65 electrons in a three-dimensional parabolic dot

N = 65 electrons have H = Σ½(pᵢ² + rᵢ²) + ΣV(rᵢⱼ) on ℝ³, in oscillator units, with V = 0.25/r for each of 2080 pair distances r. This is Hooke's atom with ω = 16 in atomic units. E is the ground-state energy.

Bounds are rounded outwards (lower ones down, upper ones up), and the constants in the tangent and Onsager bounds in the safe direction. Gaps come from the printed numbers.

Filling shells gives 2 × 1.5 + 6 × 2.5 + 12 × 3.5 + 20 × 4.5 + 25 × 5.5 = 287.5 for V = 0, of which 286 is internal. Keeping fractions x of the internal kinetic energy and y of the trap leaves 286√(xy).

Tangent: convexity in r² gives 1/r ≥ 3/(2 × 3.4) − r²/(2 × 3.4³). Over 2080 pairs that uses 65 × 0.25/3.4³ ≤ 0.413444 of the trap, so E ≥ 1.5 + 286√0.586556 + 780/3.4, at least 449.95.

Pairs: give them 0.02 of the kinetic energy and 0.43 of the trap, as 0.04p²/65 + 0.43r²/130 + 0.25/r each. Its levels are certified to be at least 0.1142 if even and 0.1143 if odd, and the Young diagram [2³²,1] allows the most even pairs, (2080 − 992)/2 = 544. So E ≥ 1.5 + 286√(0.98 × 0.57) + 544 × 0.1142 + 1536 × 0.1143 ≥ 452.94. Giving them everything, as Hall and Post do, yields 381.85.

Onsager: centre a countercharge 65 on the centre of mass, ρ = 0, filling a ball of radius 3.25. Its potential is at least 97.5(1 − ρ²/31.6875)/3.25, and its self-energy is 2535/3.25. Spreading each electron in a ball of radius 3.25/∛65 costs at most 0.9∛65/3.25. As field energy is positive, ΣV + 0.47338 × ½Σρᵢ² ≥ 0.25 × (1170.000 − 72.374) up to rounding, so E ≥ 1.5 + 286√0.52662 + 274.406, at least 483.45.

From above, average the C(30, 25) determinants of least quanta at internal frequency Ω. By relative quanta q, with 1/r in units of √(Ω/2π):
q | pairs | ⟨1/r⟩ | product
0 | 90815/928 | 2 | 195.722
1 | 236835/464 | 4/3 | 680.560
2 | 190725/928 | 7/6 | 239.776
3 | 550635/928 | 1 | 593.357
4 | 18965/116 | 11/12 | 149.867
5 | 79695/232 | 5/6 | 286.261
6 | 62545/928 | 25/32 | 52.654
7 | 83475/928 | 35/48 | 65.590
8 | 7875/928 | 133/192 | 5.878
The sum is 2269.665, so the energy is 1.5 + 143(Ω + 1/Ω) + 226.366√Ω, and Ω = 0.72 gives E ≤ 495.15.

Relative to the shift 495.15 − 287.5, the gaps are 22% for the tangent, 20% for pairs and 5.6% for Onsager, so 483.45 ≤ E ≤ 495.15.

For other N:
N | free | tangent point | tangent bound | radius | Onsager | Ω | upper
32 | 114 | 2.95 | 157.89 | 2.85 | 165.32 | 0.79 | 170.11
64 | 282 | 3.4 | 439.84 | 3.25 | 472.30 | 0.72 | 483.78
66 | 293 | 3.4 | 460.11 | 3.3 | 494.69 | 0.72 | 506.61
130 | 723 | 4 | 1293.76 | 3.85 | 1424.06 | 0.64 | 1452.42